A Delsarte–Yudin test of an eigenspace embedding of the affine polar graph VO⁻(8, 2) as a ground state of 1/r⁴ on S¹¹⁸

N = 256 classical particles lie on the unit sphere in ℝ¹¹⁹, and r is the chord between two. The energy E sums 1/r⁴ over all 32640 pairs, and E₀ is its minimum. The candidate is the vertices of the affine polar graph VO⁻(8, 2), which is distance-regular with intersection array {119, 64; 1, 56}, projected on the eigenspace −9 of its adjacency matrix and normalized.

Bounds are rounded outwards (lower ones down, upper ones up). Unlike other decimals, differences from a bound (also as percentages) use its printed value.

A vertex has 119, 136 others at graph distances 1, 2. The eigenvalue equation for the inner products t_i at distance i reads 119t₁ = −9, 1 + 54t₁ + 64t₂ = −9t₁, so they are −9/119, 1/17. Their squares sum to 256/119 over all vertices, which confirms the dimension 256/(256/119) = 119.

With t = x·y = 1 − r²/2, a pair has f(t) = 1/(2 − 2t)². The zonal polynomials of S¹¹⁸ are P₁ = t, P₂ = (119t² − 1)/118, P₃ = (121t³ − 3t)/118, P₄ = (4961t⁴ − 242t² + 1)/4720, … Decimals are calculated from unrounded values, and then rounded.
t | partners n | f | P₂ | P₃ | P₄
−9/119 | 119 | 14161/65536 | −19/7021 | 0.0014792 | −4.7015×10⁻⁵
1/17 | 136 | 289/1024 | −5/1003 | −373/289867 | 1159/24638695
So E/N = ½ Σ n f = 4200615/131072. The candidate's structure factors S_k = 1 + Σ n P_k are S₁ = 0, S₂ = 0, S₃ = 836352/835499, S₄ = 1.0008, so it's a 2-design. Any configuration's S_k are sums of squares, and for h = Σ c_k P_k,
2E/N = 256c₀ − h(1) + Σ n (f − h) + Σ_(k≥1) c_k S_k.
A bound needs h ≤ f and c₁, c₂, … ≥ 0.

Interpolating f at its own −9/119, −9/119, 1/17, 1/17 gives Newton coefficients 14161/65536, 0.401773, 0.670818, 0.971923, and h = 0.256368 + 0.52425 P₁ + 0.754267 P₂ + 0.947826 P₃. It proves E₀/N ≥ 31.573, and misses the candidate by (c₃S₃)/2 ≈ 0.48.

In an ideal 3-design, the 255 partners would have Σt = −1, Σt² = 137/119, Σt³ = −1. Gauss quadrature puts them at the roots of 8092t² + 7021t − 9, that is at −0.8689, 0.0013, with weights 1.52, 253.48. Let h touch f nearby. The divided differences of f at −4/5, −4/5, 0, 0 are
order 0: 25/324, 25/324, 1/4, 1/4
order 1: 125/1458, 35/162, 1/2
order 2: 475/2916, 115/324
order 3: 175/729
Newton's products expand as
t + 4/5 = 4/5 + P₁
(t + 4/5)² = 1929/2975 + (8/5) P₁ + (118/119) P₂
(t + 4/5)²t = 8/595 + (2011/3025) P₁ + (944/595) P₂ + (118/121) P₃
So h = 44173/173502 + (29753/58806) P₁ + (94105/173502) P₂ + (20650/88209) P₃. The slack f − h = (25/2916)(t + 4/5)²t²(37 − 28t)/(1 − t)² is nonnegative on [−1, 1). Hence E₀/N ≥ (256c₀ − h(1))/2 = (256 × 44173/173502 − 83/54)/2, and
31.819 ≤ E₀/N ≤ 32.049.

These bounds differ by 0.230, which is 35% of the 0.666 saved over random positions. Of the slack, 22.7% comes from t = −9/119, 26.0% from t = 1/17 and 51.3% from S₃.

Lower degrees give 31.62 (degree 1, contacts at −0.004) and 31.80 (degree 2, contacts at −1, 0.001).